The second electron miniband of a CdTe/CdMgTe superlattice with five layers in 14.2 nm

At zero in-plane momentum, an electron's envelope u(z) has H = −(d/dz) p (d/dz) + V, with p = (38.1/m) meV nm² for a relative mass m. These model layers repeat without end:

layer | material | d (nm) | V (meV) | m
1 | Cd0.7Mg0.3Te | 1.2 | 360 | 0.12
2 | CdTe | 5 | 0 | 0.1
3 | Cd0.9Mg0.1Te | 1.5 | 120 | 0.11
4 | Cd0.7Mg0.3Te | 1.5 | 360 | 0.12
5 | Cd0.9Mg0.1Te | 5 | 120 | 0.11

Enclose miniband 2 for all Bloch vectors, in meV.

All bounds are rounded outwards (lower ones down, upper ones up). Widths, gaps and percentages come from the printed bounds.

A free (Neumann) cut lets u jump, so it can only lower the levels. A hard (Dirichlet) one forces u = 0, and can only raise them. Neither leaves any dependence on the Bloch vector. Cutting all five interfaces leaves boxes with levels V + p(jπ/d)², from j = 0 if free and j = 1 if hard. Here p ≈ 317.5, 381.0, 346.36, 317.5, 346.36 and pπ²/d² ≈ 2176, 150.4, 1519, 1393, 136.7. Rounded outwards, the free levels start 0, 120, 120 and the hard ones 151, 257, 602.

Cutting through the middles of layers 1 and 4 leaves two wells.

between layers | lowest free levels ≥ | lowest hard levels ≤
1 and 4 | 48.2, 186.3 | 71.0, 274.3
4 and 1 | 157.7, 290.6 | 205.7, 462.7

Sorted, these put miniband 2 in [157.7, 205.7] and miniband 3 above 186.3, which doesn't separate them.

Each level is certified by a count. A layer's solution with end values u and w gives ⟨H − E⟩ = a(u² + w²) − 2buw, where q = √(|E − V|/p), a = pq cot qd and b = pq/sin qd (hyperbolic if E < V). Adding these forms gives an exact Schur complement, a cyclic matrix in which neighbouring interfaces couple by −b (the last by +b if u is antiperiodic). So the levels below E number Σ ⌊qd/π⌋, over layers with E > V, plus that matrix's negative pivots (Wittrick–Williams).

By Floquet theory the bottom of miniband 2 is the second antiperiodic level. At E = 166.5, with p and q unrounded in the later columns:

layer | E − V | q | qd | a | b
1 | −193.5 | 0.7807 | 0.937 | 337.803 | 229.509
2 | 166.5 | 0.6611 | 3.305 | 1524.475 | −1545.140
3 | 46.5 | 0.3664 | 0.550 | 207.177 | 242.957
4 | −193.5 | 0.7807 | 1.171 | 300.588 | 170.050
5 | 46.5 | 0.3664 | 1.832 | −33.927 | 131.366

From the interface before layer 1, the diagonal is 303.876, 1862.278, 1731.652, 507.765, 266.661 and the corner entry 131.366. These rounded entries have pivots 304, 1689, 318, 322, 0.27, of the same signs as the exact ones, so the count is 1 + 0 = 1 and the bottom is above 166.5.

The top of miniband 2 is the second periodic level. At E = 179.9:

layer | E − V | q | qd | a | b
1 | −180.1 | 0.7532 | 0.904 | 332.98 | 231.72
2 | 179.9 | 0.6872 | 3.436 | 864.16 | −902.95
3 | 59.9 | 0.4159 | 0.624 | 200.15 | 246.59
4 | −180.1 | 0.7532 | 1.130 | 294.88 | 172.55
5 | 59.9 | 0.4159 | 2.079 | −80.29 | 164.90

From the interface before layer 1, the diagonal is 252.69, 1197.14, 1064.31, 495.03, 214.59 and the corner entry −164.90. These rounded entries have pivots 253, 985, 236, 238, −0.88, of the same signs as the exact ones, so the count is 1 + 1 = 2 and the top is below 179.9.

Bisecting on the same count gives the levels for each choice of cut:

cut at | bottom ≥ | top ≤ | excess over the last row's width | time
every interface | 120 | 257 | 926% | –
every barrier | 157.7 | 205.7 | 260% | 0.2 s
middle of layer 1 only | 163.3 | 188.7 | 90% | 54 ms on average
middle of layer 2 only | 67 | 194 | 851% | –
middle of layer 3 only | 165.7 | 180.2 | 8.6% | –
middle of layer 4 only | 164.4 | 183.3 | 42% | –
middle of layer 5 only | 166.3 | 210.5 | 231% | –
no cut | 166.51 | 179.86 | – | 60 ms

The free cut in layer 1 loses about 3.2 at the bottom. Adding γu² just after it and subtracting γu² just before it changes nothing in the uncut crystal, but makes the bound 165.63 at γ = −34, 166.51 at γ = −68 and 159.13 at γ = −140 meV nm. These γ are chosen from the uncut crystal's edge state, as about half, once and twice its p(du/dz)/u ≈ −67.6 there.

With no cut, the bottom is also at most 166.52 and the top at least 179.85, so the width lies in [13.33, 13.35]. Miniband 1 ends in [58.94, 58.95], so the gap below lies in [107.56, 107.58]. Miniband 3 starts in [211.82, 211.83], so the gap above lies in [31.96, 31.98].